Delsarte–Yudin bounds for 130 pure states on ℂP⁷ with the Yukawa repulsion exp(−1.5r)/r

N = 130 pure states of a system with 8 levels act as classical particles. Unit vectors x and y have the distance r = √(1 − |⟨x,y⟩|²). The energy E sums exp(−1.5r)/r over all 8385 pairs, and E₀ is its minimum.

Bounds are rounded outwards (lower ones down, upper ones up). Gaps come from the printed bounds.

Write exp(−1.5r)/r as f(t), with t = |⟨x,y⟩|². The zonal polynomials of ℂP⁷ are P₁ = (8t − 1)/7, P₂ = (45t² − 18t + 1)/28, P₃ = (220t³ − 165t² + 30t − 1)/84, P₄ = (1001t⁴ − 1144t³ + 396t² − 44t + 1)/210, … By the addition theorem, each structure factor S_k = 1 + (1/65) Σ_pairs P_k(t) is a sum of squares. For h = Σ c_k P_k,
E = 8450 c₀ − 65 h(1) + Σ_pairs (f − h) + 65 Σ_(k≥1) c_k S_k,
so E₀ ≥ 8450 c₀ − 65 h(1) if h ≤ f and c₁, c₂, … ≥ 0.

Where should h touch f? The uniform moments are ⟨t^j⟩ = 1/8, 1/36, 1/120, … If S₁ to S_m vanished, a particle's 129 partners would have Σ t^j = 130⟨t^j⟩ − 1 = 61/4, 47/18, 1/12, … up to j = m. Rule m, the Gauss or Radau quadrature for these sums, puts w partners at each root t of a polynomial. As f's derivatives are nonnegative, its Hermite interpolant there is an h ≤ f. Each has c_k ≥ 0, and proves E₀ ≥ 65 Σ w f. The last column is the rule's own 1 + Σ w P_(m+1)(t), which no real configuration can make negative. All entries are calculated from the unrounded t and w.
m | polynomial | t (w) | f(t) | lower bound | S_(m+1)
1 | 516t − 61 | 0.118 (129) | 0.2604 | 2183.2 | −1.3
2 | t(549t − 94) | 0 (39.93), 0.171 (89.07) | 0.2231, 0.2804 | 2202.30 | 0.95
At m = 3, 1485t² + 414t − 79 has a root outside (0, 1). Rule 2 has S₄ = 1.3, S₅ = 0.81, S₆ = 1.1, S₇ = 0.97, S₈ = 1.0, and nothing negative up to k = 14, so by duality those degrees add nothing.

For an explicit h of degree 2, round the nodes to 0, 0.15, 0.15 (doubled where h is tangent). Calculated unrounded and shown to 6 decimals, f's divided differences are
order 0: 0.22313, 0.272076, 0.272076
order 1: 0.326309, 0.381376
order 2: 0.367118
h = 0.22313 + 0.326309t + 0.367118t(t − 0.15)
= 0.22313 + 0.271241t + 0.367118t²
= 0.267233 + 0.365827 P₁ + 0.228429 P₂.
Here f − h = t(t − 0.15)² f⁽³⁾(ξ)/6 ≥ 0, h(1) = 0.861489 and E₀ ≥ 2202.1.

The best of 87 numerical descents has, numerically, 130 inequivalent sites, with t from 1×10⁻⁵ to 0.283. Its verified energy gives 2202.30 ≤ E₀ ≤ 2203.63. Random positions average 2254.55, so the correlation energy (the amount that the upper bound saves) is 50.92. Relative to the correlation energy, the gap is 40% at degree 1 and 2.6% at 2.

Of the remaining gap of 1.33, Σ (f − h) supplies 96.5% (all shares are uncertified, and from unrounded values). Here the trial's pairs are assigned to the relaxed optimum's nearest shell in t:
r | partners, relaxed | partners, trial | share of gap
0.910 | 89.1 | 79 | 54.5%
1.000 | 39.9 | 50 | 42.0%
The S_k supply 3.5%. Forbidding P_k at degree 2 adds the last column to the relative gap. A 0 means zero within the solvers' tolerance.
k | c_k | relaxed S_k | trial S_k | share of gap | loss
1 | 0.369 | 0 | 8.4×10⁻⁶ | under 0.1% | 651%
2 | 0.239 | 0 | 0.0030 | 3.5% | 37%

No slack term can exceed the gap, so a ground state has every r ≥ 0.29 (by interval bounds on the last f − h; the trial's least is 0.847) and S₁ ≤ 1.33/(65c₁) ≤ 0.056.